Exact dimer ground states of a spin-½ chain with two dimers per cell

Each cell n ∈ ℤ has spins aₙ, bₙ, cₙ and dₙ of length ½ (ħ = 1), in that order. With Tₙ = aₙ + bₙ and Uₙ = cₙ + dₙ,

H = D + λV, D = Σₙ [0.5 Tₙ² + Uₙ²], V = Σₙ [dₙ·Tₙ₊₁ + 2 cₙ·Tₙ].

Singlets on these dimers have energy 0. Bracket the range −λ₋ ≤ λ ≤ λ₊ in which no state is lower.

Bounds are rounded outwards (lower ones down, upper ones up), but values after ≈ are rounded to the nearest. Percentages come from the printed bounds.

If C is a spin, or a sum of spins, outside a dimer of total spin T, and has length at most ℓ, then −r T²/2 ≤ C·T ≤ ℓ T²/2, with r = 1 for ℓ = ½ and ℓ + 1 otherwise, the triplet being the worst case. H ≥ 0 as long as each dimer's term in D pays for its terms in λV.

For λ > 0, the terms of V, grouped by dimer, obey (dₙ₋₁ + cₙ)·Tₙ + cₙ·Tₙ ≥ −(2 + 1) Tₙ²/2, so λ₊ ≥ 1/3. H is also the sum of the translates of

0.5 T₂² + 0.25 U₁² + 0.75 U₂² + λ[d₁·T₂ + 2 c₂·T₂],

which on c₁…d₂ first turns negative at |λ| = 0.7605 for total spin 0, 0.6821 for 1 and 1.3914 for 2 (and no sooner for any other), so λ₊ ≥ 0.682.

Any state with ⟨λV⟩ < 0 wins once |λ| > ⟨D⟩/|⟨V⟩|. Trial states that gained little or nothing are left out. As a product state that repeats every two cells, couple a₁ + b₁ (spin 1) with c₁ to total spin ½, pointing up, so that, for example, ⟨a₁·c₁⟩ = −1/2, ⟨aᶻ₁⟩ = 1/3 and ⟨cᶻ₁⟩ = −1/6; likewise b₂ + d₂ with c₂, pointing down; couple d₁ with a₂ to a singlet, so that ⟨d₁·a₂⟩ = −3/4. Per cell this has ⟨D⟩ = 15/8 and ⟨V⟩ = −143/72, so λ₊ ≤ 135/143 ≈ 0.9441. The best state of a finite run, with singlets elsewhere, gives λ₊ ≤ 0.8831 on c₁…d₂ (total spin 1), 0.8088 on a₁…d₂ (0) and 0.7733 on c₁…d₃ (0). Matrix-product states of bond dimension χ give λ₊ ≤ 1.9350/2.6746 ≤ 0.7235 (χ = 4) and 1.7458/2.4601 ≤ 0.7097 (χ = 8). The shares printed above for c₁…d₂ are rounded, so its optimized bound below is higher. Sharing each term among its copies in a cluster, equally or optimally, gives these lower bounds on λ₊:

best cluster tried of each length | equal shares | optimized | short of 0.7097 by | time
d₁…d₂ | 0.615 | 0.615 | 13% | 0.02 s
c₁…d₂ | 0.668 | 0.685 | 3.5% | 0.04 s
b₁…d₂ | 0.668 | 0.685 | 3.5% | 0.03 s
b₁…a₃ | 0.668 | 0.685 | 3.5% | 0.05 s
d₁…d₃ | 0.615 | 0.695 | 2.1% | 0.09 s
a₁…b₃ | 0.635 | 0.7030 | 0.94% | 0.2 s
d₁…b₄ | 0.540 | 0.7032 | 0.92% | 0.7 s
a₁…d₃ | 0.674 | 0.7056 | 0.58% | 4 s

So 0.7056 ≤ λ₊ ≤ 0.7097. The lower bound comes from the row a₁…d₃, and the upper from the state with χ = 8, by separate certificates that are not printed.

For λ < 0, the terms of −V, grouped by dimer, obey −(dₙ₋₁ + cₙ)·Tₙ − cₙ·Tₙ ≥ −(1 + 1/2) Tₙ²/2, so λ₋ ≥ 2/3. H is also the sum of the translates of

0.5 T₂² + 0.25 U₁² + 0.75 U₂² + λ[d₁·T₂ + 2 c₂·T₂],

which on c₁…d₂ first turns negative at |λ| = 7.7068 for total spin 0, 1.0120 for 1, 1.2718 for 2 and 2.0000 for 3, so λ₋ ≥ 1.012.

As a product state that repeats every two cells, point a₁, b₁, c₁, d₂ up and d₁, a₂, b₂, c₂ down. Per cell this has ⟨D⟩ = 2 and ⟨V⟩ = 3/2, so λ₋ ≤ 4/3. Finite runs give λ₋ ≤ 1.2254 on c₁…d₂ (total spin 1), 1.2082 on a₁…d₂ (0) and 1.1151 on c₁…d₃ (0). Matrix-product states give λ₋ ≤ 1.4609/1.3508 ≤ 1.0816 (χ = 4), 1.3957/1.3073 ≤ 1.0677 (χ = 8) and 1.3897/1.3057 ≤ 1.0644 (χ = 16). The shares printed above for c₁…d₂ are rounded, so its optimized bound below is higher. Clusters give these lower bounds on λ₋:

best cluster tried of each length | equal shares | optimized | short of 1.0644 by | time
d₁…d₂ | 0.966 | 0.966 | 9.2% | 0.02 s
c₁…d₂ | 1.003 | 1.014 | 4.7% | 0.02 s
b₁…d₂ | 1.003 | 1.014 | 4.7% | 0.03 s
b₁…a₃ | 1.003 | 1.014 | 4.7% | 0.04 s
d₁…d₃ | 0.966 | 1.025 | 3.7% | 0.07 s
a₁…b₃ | 0.902 | 1.048 | 1.5% | 0.2 s
a₁…c₃ | 0.814 | 1.049 | 1.4% | 0.7 s
a₁…d₃ | 0.964 | 1.051 | 1.3% | 3 s

So 1.051 ≤ λ₋ ≤ 1.0644. The lower bound comes from the row a₁…d₃, and the upper from the state with χ = 16, by separate certificates that are not printed.